Charge transfer with four strictly correlated electrons on 8 sites of a square lattice

A finite lattice model has four electrons, at most one per site. The sites are A (0,0), B (1,0), C (1,1), D (2,1), E (1,2), F (2,2), G (0,3), H (1,3):

  A B
    C D
    E F
  G H

The Coulomb pair energy 120/r is rounded to w = 120, 85, 60, 54, 42, 40, 38 at squared distances r² = 1, 2, 4, 5, 8, 9, 10. For 0 ≤ x ≤ 0.8 the mean occupations are ρ = A 0.8 − x, B 1 − x, C 0.7, D 0.5, E 0.3, F 0.2 + x, G 0.3, H 0.2 + x. A plan is a mixture of configurations (lists of occupied sites) with these means, and V(x) is the least mean repulsion of any plan.

The pair energies are
    B   C   D   E   F  G   H
A 120  85  54  54  42 40  38
B     120  85  60  54 38  40
C         120 120  85 54  60
D              85 120 42  54
E                 120 85 120
F                     54  85
G                        120

Lower bounds. For a potential u on the sites, let c be the least of repulsion minus summed u over the 70 configurations. Averaging over a plan gives V(x) ≥ c + Σ u_i ρ_i(x), a line of slope u_F + u_H − u_A − u_B. Each u below is optimal at the stated x, and a configuration that attains c is in brackets.
1. At x = 0, u = (101, 165, 181, 103, 79, 49, 0, 6) has c = 506 − 496 = 10 (ABCF) and Σuρ = 458.7 − 211x, so V ≥ 468.7 − 211x.
2. At x = 0.8, u = (0, 39, 131, 144, 191, 179, 78, 156) has c = 405 − 491 = −86 (ADEH) and Σuρ = 350.4 + 296x, so V ≥ 264.4 + 296x.
3. Lines 1 and 2 cross at x ≈ 0.40, where u = (26, 75, 157, 145, 131, 129, 0, 39) has c = 411 − 367 = 44 (ACDH) and Σuρ = 351.1 + 67x, so V ≥ 395.1 + 67x.
4. Lines 1 and 3 cross at x ≈ 0.26, where u = (63, 112, 132, 65, 106, 49, 0, 39) has c = 458 − 346 = 112 (ABDE) and Σuρ = 336.7 − 87x, so V ≥ 448.7 − 87x.
5. Lines 2 and 3 cross at x ≈ 0.57, where u = (0, 49, 135, 129, 151, 145, 63, 112) has c = 395 − 392 = 3 (ACFH) and Σuρ = 323.6 + 208x, so V ≥ 326.6 + 208x.
6. Lines 1 and 4 cross at x ≈ 0.16, where u = (101, 169, 189, 117, 106, 82, 0, 39) has c = 506 − 541 = −35 (ABCF) and Σuρ = 496.6 − 149x, so V ≥ 461.6 − 149x.
7. Lines 3 and 4 cross at x ≈ 0.35, where u = (63, 112, 157, 145, 131, 129, 0, 39) has c = 458 − 451 = 7 (ABDE) and Σuρ = 417.7 − 7x, so V ≥ 424.7 − 7x.
8. Lines 3 and 5 cross at x ≈ 0.49, where u = (16, 65, 151, 145, 135, 129, 0, 49) has c = 411 − 361 = 50 (ACDH) and Σuρ = 332.1 + 97x, so V ≥ 382.1 + 97x.
9. Lines 2 and 5 cross at x ≈ 0.71, where u = (0, 39, 131, 129, 176, 164, 63, 131) has c = 395 − 426 = −31 (ACFH) and Σuρ = 325.9 + 256x, so V ≥ 294.9 + 256x.
10. Lines 1 and 6 cross at x ≈ 0.11, where u = (101, 169, 189, 117, 87, 63, 0, 20) has c = 506 − 522 = −16 (ABCF) and Σuρ = 483.3 − 187x, so V ≥ 467.3 − 187x.
11. Lines 4 and 6 cross at x ≈ 0.21, where u = (65, 117, 137, 65, 106, 46, 0, 39) has c = 463 − 358 = 105 (ABCH) and Σuρ = 346.2 − 97x, so V ≥ 451.2 − 97x.
12. Lines 5 and 9 cross at x ≈ 0.66, where u = (0, 49, 135, 129, 170, 164, 63, 131) has c = 395 − 430 = −35 (ACFH) and Σuρ = 336.9 + 246x, so V ≥ 301.9 + 246x.
13. Lines 2 and 9 cross at x ≈ 0.76, where u = (0, 39, 131, 134, 181, 169, 68, 136) has c = 405 − 451 = −46 (ADEH) and Σuρ = 333.4 + 266x, so V ≥ 287.4 + 266x.
14. Lines 1 and 10 cross at x ≈ 0.06, where u = (101, 165, 185, 113, 83, 59, 0, 16) has c = 506 − 510 = −4 (ABCF) and Σuρ = 471.7 − 191x, so V ≥ 467.7 − 191x.

Upper bounds. At both ends, and wherever the highest line changes, a plan attains it:
x = 0: 0.3 ABDE + 0.2 ABCF + 0.2 ABCH + 0.2 BCDG + 0.1 ABCG costs 0.3·458 + 0.2·506 + 0.2·463 + 0.2·459 + 0.1·457 = 468.7.
Lines 1 and 14, x = 1/20 = 0.05: 0.3 ABDE + 0.25 ABCH + 0.15 ABCF + 0.15 BCDG + 0.1 BCFG + 0.05 ACDG costs 0.3·458 + 0.25·463 + 0.15·506 + 0.15·459 + 0.1·405 + 0.05·395 = 458.15.
Lines 14 and 10, x = 0.4/4 = 0.1: 0.3 ABDE + 0.2 ABCH + 0.2 BCFG + 0.1 ABCF + 0.1 ACDH + 0.1 BCDG costs 0.3·458 + 0.2·463 + 0.2·405 + 0.1·506 + 0.1·411 + 0.1·459 = 448.6.
Lines 10 and 6, x = 5.7/38 = 0.15: 0.3 ABDE + 0.3 BCFG + 0.15 ABCH + 0.15 ACDH + 0.05 ABCF + 0.05 BCDH costs 0.3·458 + 0.3·405 + 0.15·463 + 0.15·411 + 0.05·506 + 0.05·479 = 439.25.
Lines 6 and 11, x = 10.4/52 = 0.2: 0.3 ABDE + 0.3 BCFG + 0.2 ACDH + 0.1 ABCH + 0.1 BCFH costs 0.3·458 + 0.3·405 + 0.2·411 + 0.1·463 + 0.1·444 = 431.8.
Lines 11 and 4, x = 2.5/10 = 0.25: 0.3 BCFG + 0.25 ABDE + 0.25 ACDH + 0.15 BCFH + 0.05 ABEH costs 0.3·405 + 0.25·458 + 0.25·411 + 0.15·444 + 0.05·432 = 426.95.
Lines 4 and 7, x = 24/80 = 0.3: 0.2 ABDE + 0.2 ACDH + 0.2 BCFG + 0.2 BCFH + 0.1 ACFH + 0.1 BDEG costs 0.2·458 + 0.2·411 + 0.2·405 + 0.2·444 + 0.1·395 + 0.1·395 = 422.6.
Lines 7 and 3, x = 29.6/74 = 0.4: 0.2 ACDH + 0.2 ACFH + 0.2 BCFH + 0.2 BDEG + 0.1 BCFG + 0.1 BDEF costs 0.2·411 + 0.2·395 + 0.2·444 + 0.2·395 + 0.1·405 + 0.1·524 = 421.9.
Lines 3 and 8, x = 13/30: 4/15 BCFH + 7/30 ACFH + 7/30 BDEG + 2/15 ACDH + 1/15 BDEF + 1/15 CDFG costs (4/15)·444 + (7/30)·395 + (7/30)·395 + (2/15)·411 + (1/15)·524 + (1/15)·475 = 6362/15.
Lines 8 and 5, x = 55.5/111 = 0.5: 0.3 ACFH + 0.3 BDEG + 0.2 BCFH + 0.2 CDFH costs 0.3·395 + 0.3·395 + 0.2·444 + 0.2·524 = 430.6.
Lines 5 and 12, x = 24.7/38 = 0.65: 0.35 CDFH + 0.15 ACFH + 0.15 BDEH + 0.15 BEFG + 0.15 CFGH + 0.05 BCFH costs 0.35·524 + 0.15·395 + 0.15·444 + 0.15·411 + 0.15·458 + 0.05·444 = 461.8.
Lines 12 and 9, x = 7/10 = 0.7: 0.4 CDFH + 0.2 CFGH + 0.1 ACFH + 0.1 BDEH + 0.1 BEFG + 0.1 BEFH costs 0.4·524 + 0.2·458 + 0.1·395 + 0.1·444 + 0.1·411 + 0.1·479 = 474.1.
Lines 9 and 13, x = 7.5/10 = 0.75: 0.45 CDFH + 0.25 CFGH + 0.2 BEFH + 0.05 ADEH + 0.05 BEFG costs 0.45·524 + 0.25·458 + 0.2·479 + 0.05·405 + 0.05·411 = 486.9.
Lines 13 and 2, x = 23/30: 13/30 CDFH + 4/15 CFGH + 7/30 BEFH + 1/30 ADEH + 1/30 DEFG costs (13/30)·524 + (4/15)·458 + (7/30)·479 + (1/30)·405 + (1/30)·506 = 1474/3.
x = 0.8: 0.4 CDFH + 0.3 CFGH + 0.2 BEFH + 0.1 DEFH costs 0.4·524 + 0.3·458 + 0.2·479 + 0.1·584 = 501.2.
Mixing neighbouring plans attains it in between, so V is exact throughout. Its greatest sag below its end-to-end chord is 63.05, and relative to that the largest gap was 61% with 2 lines, 20% with 3, 19% with 4, 6.1% with 5 or 6, 3.5% with 7 or 8, 2.1% with 9, 0.67% with 10, 0.63% with 11 and 0.26% with 12 or 13.

At a kink two potentials are optimal, so their difference stops a combination of counts n from fluctuating:
x | slope | in every optimal plan
0.05 | −211 → −191 | 5n(DFH) + 2n(CE) = 7
0.1 | −191 → −187 | n(AG) = 1
0.15 | −187 → −149 | n(EFH) = 1
0.2 | −149 → −97 | 13n(EGH) + 4n(AF) = 17
0.25 | −97 → −87 | 3n(F) − 2n(A) − 5n(BC) = −7, and also n(ABC) = 2
0.3 | −87 → −7 | 16n(DF) + 5n(CE) = 21
0.4 | −7 → 67 | n(AB) = 1
13/30 | 67 → 97 | 5n(H) + 2n(E) − 3n(C) − 5n(AB) = −3
0.5 | 97 → 208 | 79n(GH) + 32n(EF) = 111
0.65 | 208 → 246 | n(EFH) = 2
0.7 | 246 → 256 | 3n(E) − 2n(C) − 5n(B) = −2, and also n(BC) = 1
0.75 | 256 → 266 | n(ABC) = 1
23/30 | 266 → 296 | n(H) − n(ABC) = 0
For any bias b between 97 and 208, V(x) − bx is least at x = 0.5.